Ground state of 3 logarithmic charges on the interval (0, 1) beside 2 fixed charges

3 classical unit charges move on the interval (0, 1), with the pair energy −ln|x − x′|. Each also has the energy U(x) = −3 ln|x| − 5 ln|x − 1|, from a charge 3 fixed at 0 and a charge 5 fixed at 1. Find the lowest energy E₀, and how close small clusters come to it from below.

Bounds are rounded outwards (lower ones down, upper ones up). Gaps come from the printed bounds.

With the order fixed, every term is convex, so the energy lies above its tangent plane and a stationary point is that sector's minimum. Following Stieltjes, let y = Π(x − x_i). The force on x_i from the other mobile charges is y″/(2y′), and must equal U′ = −3/x − 5/(x − 1). So (x² − x)y″ + (16x − 6)y′ vanishes at all 3 zeros of y, and is a multiple of y. The leading power fixes the factor as 54.

The operator acts as x ↦ 16x − 6, x² ↦ 34x² − 14x, x³ ↦ 54x³ − 24x². Matching powers from the top, each coefficient is the one before times −6/5, −7/19, −1/9, so y is proportional to the shifted Jacobi polynomial 285x³ − 342x² + 126x − 14, with zeros at 0.209, 0.393, 0.598.

The energy needs only symmetric functions. The discriminant Π(x_i − x_j)² is 2²·3·5⁻⁴·7·11·19⁻³, while |y(0)| = 2·3⁻¹·5⁻¹·7·19⁻¹ and |y(1)| = 3⁻¹·11·19⁻¹. So
E₀ = −4 ln 2 + 7.5 ln 3 + 5 ln 5 − 3.5 ln 7 − 5.5 ln 11 + 9.5 ln 19,
which lies between 21.487253 and 21.487254.

Cluster bounds, for comparison. Averaging over all subsets of m charges, E is 6/(m(m − 1)) times the mean energy of a subset in the weaker field tU, with t = (m − 1)/2. The same equation gives a subset's minimum. The last column is the gap per pair, relative to the unit coupling.
m | t | polynomial | best positions | minimum | factor | lower bound | gap
2 | 1/2 | 15x² − 12x + 2 | 0.237, 0.563 | 6.88791 | 3 | 20.663 | 27%